Two-dimensional He⁺ at 0.3 bohr from a hard wall, in an electric field of 150: a lower bound from the local energy, built term by term

An electron moves in the xz plane at distance r from a nucleus of charge 2 fixed at the origin. An electric field of 150 is parallel to z. A hard wall confines it to z ≥ −0.3. E is the ground-state energy. In atomic units
  H = −∇²/2 + V, with V = 150z − 2/r.
A large variational calculation gives E ≈ −6.3442 (computed). The task is to prove a lower bound without a basis set.

The configurations are |z| ≤ r with z ≥ −0.3. The lowest state is unique and has no nodes, so it is a function of r and z. With Δ = ∇²,
  |∇r|² = 1, |∇z|² = 1, ∇r·∇z = z/r, Δr = 1/r, Δz = 0.

The local energy of φ = exp(−S) is
  W = Hφ/φ = V + ΔS/2 − |∇S|²/2.
For any state ψ of this form, integration by parts gives ⟨ψ|H − W|ψ⟩ = ∫|∇ψ − ψ∇φ/φ|²/2 ≥ 0, so E ≥ inf W (Barta's inequality). Here S must be finite inside the region. It may have cusps, but no kink across a line, which would add a delta function to W. W is concave in the coefficients of S, so optimizing them is a convex problem with one constraint for each configuration, and only a few constraints are active. Adding a multiple of f to S changes W at the rate Δf/2 − ∇S·∇f. It can raise the best bound by at most its coefficient times the sum of these rates, weighted by the active constraints' Lagrange multipliers. Limits are for ε → 0⁺. Where W diverges, the constraint is that its leading coefficient is not negative, and the rates are those of that coefficient. The rates use the printed coefficients. Multipliers and optimized values are only computed. The multipliers add up to 1, apart from those where W diverges, and negligible ones are left out. “Proved” means that W ≥ the bound, with its denominators cleared, was verified rigorously for all configurations by Bernstein subdivision. Proved bounds are rounded down, and the gaps and their percentages come from the bounds and E as printed.

Start with S = αr + βz + γ ln(0.3 + z), for which
  W = (α − 4)/(2r) − α²/2 + 150z − γ/(2(0.3 + z)²) − (β + γ/(0.3 + z))²/2 − αz(β + γ/(0.3 + z))/r.
With γ = −1, β = 6 and α = 4.2, E ≥ −13.6 is proved, which leaves a gap of 7.3 to the computed E.
At the optimum, the active constraints are:
  (1) r = 0.042, z = 0.042 (along +z): multiplier 0.51
  (2) r = 0.192, z = −0.192 (along −z): multiplier 0.49
Constraint (1) lies on r = z, where
  W = (α − 4)/(2z) + 150z − γ/(2(0.3 + z)²) − (α + β + γ/(0.3 + z))²/2.

Each new term comes from a scan of simple ones, with constants sized from the variational wave function. Every candidate in turn is added, with all the coefficients roughly optimized, and one is picked by how much of the gap it closes, with a penalty for a long Δf. The other candidates shown are sampled afterwards, favouring those that gain, but leaving out any that beat it or nearly tie. Pairs of the candidates shown are tried too, though some may be skipped. A pair is kept only if it looks clearly better than those tried that include the term picked and have no tiny coefficient. The search also tries dropping a term that it added earlier, or changing any constant in it. These tries are reported only when they are adopted.

Round 1. About 55 candidates are tried for a term δf, including these:
  f = ln(0.01 + r² − z²), Δf = 2/(0.01 + r² − z²) − 4r²/(0.01 + r² − z²)² + 4z²/(0.01 + r² − z²)².
  f = z²/(0.05 + r)², Δf = 2/(0.05 + r)² − 10z²/(r(0.05 + r)³) + 6z²/(0.05 + r)⁴.
  f = z²/(0.2 + r)², Δf = 2/(0.2 + r)² − 10z²/(r(0.2 + r)³) + 6z²/(0.2 + r)⁴.
  f = ln(0.1 + r − z), Δf = 1/(r(0.1 + r − z)) − 2/(0.1 + r − z)² + 2z/(r(0.1 + r − z)²).
With all the coefficients optimized again:
  f | rates at (1), (2) | weighted sum | best δ | bound
  ln(0.01 + r² − z²) | 100, 100 | 100 | 0.045 | −11.6
  z²/(0.05 + r)² | −120, −29 | −75 | −0.026 | −11.7
  z²/(0.2 + r)² | −4.8, −14 | −9.3 | −0.28 | −11.6
  ln(0.1 + r − z) | 120, −34 | 45 | 0.11 | −10.7
Keep ln(0.1 + r − z), so that S = αr + βz + γ ln(0.3 + z) + δ ln(0.1 + r − z).
With δ = 0.1, γ = −1, β = 6.6 and α = 3.5, E ≥ −10.8 is proved, which leaves a gap of 4.5.
At the optimum, the active constraints are:
  (1) r = 0.156, z = −0.156 (along −z): multiplier 0.56
  (2) r = 0.066, z = 0.041 (at 52° to +z): multiplier 0.44
  (3) r = 0.3, z = ε − 0.3 (at the wall, along −z): ε²W → −γ²/2 − γ/2, multiplier 11
Constraint (1) lies on r = −z, where
  W = (4 − α)/(2z) + 150z − 5δ/(z(1 − 20z)) − 200δ/(1 − 20z)² − γ/(2(0.3 + z)²) − (α − β + 20δ/(1 − 20z) − γ/(0.3 + z))²/2.

Round 2. About 50 candidates are tried for a term ηf, including these:
  f = r²/(0.2 + r), Δf = 4/(0.2 + r) − 5r/(0.2 + r)² + 2r²/(0.2 + r)³.
  f = ln(0.03 + r² − z²), Δf = 2/(0.03 + r² − z²) − 4r²/(0.03 + r² − z²)² + 4z²/(0.03 + r² − z²)².
  f = ln(0.05 + r²), Δf = 80/(1 + 20r²)².
  f = ln(0.4 + z), Δf = −1/(0.4 + z)².
  f = z/(0.05 + r), Δf = 2z/(0.05 + r)³ − 3z/(r(0.05 + r)²).
  f = z³/(0.2 + r)³, Δf = 6z/(0.2 + r)³ − 21z³/(r(0.2 + r)⁴) + 12z³/(0.2 + r)⁵.
With all the coefficients optimized again:
  f | rates at (1), (2), (3) | weighted sum | best η | bound
  r²/(0.2 + r) | 0.12, 2.8, 0 | 1.3 | 0.53 | −10.2
  ln(0.03 + r² − z²) | 33, 15, 0 | 25 | 0.026 | −10.1
  ln(0.05 + r²) | −0.076, 19, 0 | 8.3 | 0.098 | −10.0
  ln(0.4 + z) | 9.3, −15, 0 | −1.4 | −0.48 | −10.2
  z/(0.05 + r) | 23, −72, 0 | −19 | −0.025 | −10.3
  z³/(0.2 + r)³ | 5.5, 3.4, 0 | 4.6 | 0.14 | −10.1
Some of their pairs, including the one that looked best, as ηf + ζg:
  f | g | best η, ζ | bound
  ln(0.05 + r²) | ln(0.4 + z) | 0.17, −0.25 | −9.3
  r²/(0.2 + r) | z³/(0.2 + r)³ | 0.30, 0.14 | −9.9
  ln(0.03 + r² − z²) | ln(0.4 + z) | 0.10, −0.62 | −8.8
  ln(0.03 + r² − z²) | ln(0.05 + r²) | 0.010, 0.069 | −10.0
Keep ln(0.03 + r² − z²) and ln(0.4 + z), so that S = αr + βz + γ ln(0.3 + z) + δ ln(0.1 + r − z) + η ln(0.03 + r² − z²) + ζ ln(0.4 + z).
With ζ = −0.6, η = 0.1, δ = 0.1, γ = −0.96, β = 7.9 and α = 3.16, E ≥ −8.9 is proved, which leaves a gap of 2.6.
At the optimum, the active constraints are:
  (1) r = 0.06, z = 0.024 (at 66° to +z): multiplier 0.51
  (2) r = 0.213, z = −0.149 (at 134° to +z): multiplier 0.47
  (3) r = 0.268, z = −0.268 (along −z): multiplier 0.02

Round 3. Try other constants in the term ln(0.1 + r − z), written as ln(k + r − z):
  k = 0.02: −10.21
  k = 0.05: −9.41
  k = 0.3: −8.32
  k = 0.5: −8.44
Keep k = 0.3, so that S = αr + βz + γ ln(0.3 + z) + δ ln(0.3 + r − z) + η ln(0.03 + r² − z²) + ζ ln(0.4 + z).
With ζ = −0.9, η = 0.08, δ = 0.54, γ = −0.92, β = 9.37 and α = 2.23, E ≥ −8.35 is proved, which leaves a gap of 2.0.
At the optimum, the active constraints are:
  (1) r = 0.175, z = −0.119 (at 133° to +z): multiplier 0.53
  (2) r = 0.08, z = 0.03 (at 68° to +z): multiplier 0.34
  (3) r = 0.037, z = 0.023 (at 52° to +z): multiplier 0.09
  (4) r = 0.26, z = −0.26 (along −z): multiplier 0.04

Round 4. About 45 candidates are tried for a term κf, including these:
  f = r²/(0.05 + r), Δf = 4/(0.05 + r) − 5r/(0.05 + r)² + 2r²/(0.05 + r)³.
  f = ln(0.3 + r + z), Δf = 1/(r(0.3 + r + z)) − 2/(0.3 + r + z)² − 2z/(r(0.3 + r + z)²).
  f = 1/(0.1 + r + z), Δf = −1/(r(0.1 + r + z)²) + 4/(0.1 + r + z)³ + 4z/(r(0.1 + r + z)³).
  f = 1/(0.3 + r + z), Δf = −1/(r(0.3 + r + z)²) + 4/(0.3 + r + z)³ + 4z/(r(0.3 + r + z)³).
  f = r²/(0.5 + r), Δf = 4/(0.5 + r) − 5r/(0.5 + r)² + 2r²/(0.5 + r)³.
With all the coefficients optimized again:
  f | rates at (1), (2), (3), (4) | weighted sum | best κ | bound
  r²/(0.05 + r) | −0.24, 2.0, 9.0, −21 | 0.52 | no gain (meaning under about 1% of what is left to gain)
  ln(0.3 + r + z) | 1.6, −16, −5.1, 6.4 | −4.8 | −0.13 | −8.03
  1/(0.1 + r + z) | 110, 370, 690, −190 | 240 | 0.0012 | −8.19
  1/(0.3 + r + z) | 2.6, 60, 49, −21 | 25 | 0.021 | −8.09
  r²/(0.5 + r) | 0.59, 1.6, 2.7, −12 | 0.62 | 1.2 | −7.83
Keep r²/(0.5 + r), so that S = αr + βz + γ ln(0.3 + z) + δ ln(0.3 + r − z) + η ln(0.03 + r² − z²) + ζ ln(0.4 + z) + κr²/(0.5 + r).
With κ = 1.2, ζ = −0.8, η = 0.05, δ = 0.66, γ = −0.94, β = 9.58 and α = 1.81, E ≥ −7.85 is proved, which leaves a gap of 1.5.

So far, S = 1.81r + 9.58z − 0.94 ln(0.3 + z) + 0.66 ln(0.3 + r − z) + 0.05 ln(0.03 + r² − z²) − 0.8 ln(0.4 + z) + 1.2r²/(0.5 + r)
gives E ≥ −7.85. The gap is 21% of the first one. Optimized, all the terms give −7.83, and leaving out one that was added earlier would give:
  without ln(0.3 + r − z): −11.4
  without ln(0.03 + r² − z²): −8.6
  without ln(0.4 + z): −10.3

The search went further. Those steps are left out, as each gained little or was not proved, but they did lead to a better bound. The best one proved is E ≥ −7.56, which leaves a gap of 1.2, and comes from
  S = 1.685r + 10.36z − 0.985 ln(0.3 + z) + 0.7 ln(0.3 + r − z) + 0.046 ln(0.03 + r² − z²) − 1.1 ln(0.4 + z) + 1.4r²/(0.5 + r) + 0.4z³/(0.2 + r)² − 0.04/(0.4 + z).